The transverse-field Ising model on a pentagonal bipyramid, at Γ = 1.5

With Pauli matrices on 7 sites, H = C − Γ Σ Xᵢ and C = Σ J ZᵢZⱼ over 15 bonds:
J = −1 on 1–2, 1–5, 1–6, 1–7, 2–3, 2–6, 2–7, 3–4, 3–6, 3–7, 4–5, 4–6, 4–7, 5–6, 5–7
Bound the lowest energy E₀.

Bounds are rounded outwards (lower ones down, upper ones up), and the values g(b) are rounded down before they are summed. Errors come from the printed bounds.

C is least, −15, in 2 configurations, such as all up. So −15 − 7×1.5 = −25.5 ≤ E₀ ≤ −15. Give each site half of its bonds' energy, of size at most ½Σ|J|. Xᵢ anticommutes with that, so E₀ ≥ −5×√(1.5² + 2²) − 2×√(1.5² + 2.5²) ≥ −18.331.

No off-diagonal element is positive, so E₀ ≥ min Hψ/ψ over configurations, for any ψ > 0 (Barta). Take ψ = r^(C/2) with r = 0.724. If flipping site i raises C by 2bᵢ, then Hψ/ψ = Σ g(bᵢ) with g(b) = −b/2 − 1.5×0.724ᵇ, which is at least −2.799 at b = 5, −2.413 at 4, −2.07 at 3, −1.787 at 2, −1.586 at 1, −1.5 at 0, −1.572 at −1, −1.862 at −2, −2.453 at −3, −3.46 at −4, −5.041 at −5. The worst configuration at each value of C:
C | configurations | down spins of the worst | Hψ/ψ
−15 | 2 | {} | 2g(5) + 5g(4) ≥ −17.663
−7 | 10 | {1} | 2g(4) + 2g(3) + 2g(2) + g(−4) ≥ −16
−5 | 4 | {6} | g(5) + 5g(2) + g(−5) ≥ −16.775
−3 | 10 | {1,2} | g(4) + 2g(2) + 2g(1) + 2g(−2) ≥ −12.883
−1 | 40 | {1,6} | g(3) + 2g(2) + 2g(0) + g(−2) + g(−3) ≥ −12.959
1 | 20 | {1,3} | 2g(2) + 2g(1) + g(0) + 2g(−4) ≥ −15.166
3 | 20 | {1,3,6} | g(1) + 2g(0) + g(−1) + 3g(−2) ≥ −11.744
5 | 22 | {1…5} | 5g(0) + 2g(−5) ≥ −17.582
So Barta's bound is E₀ ≥ −17.663.

The eigenvector certifies −16.88885 ≤ E₀ ≤ −16.88884. It has mean X ≈ 0.37, and weight ≈ 0.79 on the 2 minima of C. Optimized Barta and Rayleigh bounds, with sizes counted after symmetry, and errors from that upper end relative to the 1.88884 that it gains below −15:
  log ψ ∝ C (1 parameter): −17.648 (40%) and −16.736 (8.1%)
  a weight per bond (2 parameters): −17.316 (23%) and −16.736 (8.1%)
  + ZᵢZⱼ at distance 2 (4 parameters): −17.093 (11%) and −16.816 (3.9%)
  + any function of each bᵢ (9 parameters): −16.8967 (0.42%) and −16.88793 (0.048%)
Minimizing ⟨H⟩ subject only to ⟨O†O⟩ ≥ 0 needs no enumeration. It gives −17.181 (15%; 14 moments) with O spanned by 1 and single Paulis, −17.181 (15%; 25 moments) with bond ZZ too and −16.906 (0.91%; 108 moments, 0.1 s) with all bond strings.

The two simple lower bounds at other fields, each retuned:
Γ | anticommutation ≥ | r | Barta ≥ | E₀ ≤
0.25 | −15.11 | 0.49 | −15.09 | −15.05
1 | −16.57 | 0.659 | −16.20 | −15.82
3 | −25.84 | 0.8354 | −24.75 | −23.22
10 | −71.61 | 0.949 | −70.99 | −70.42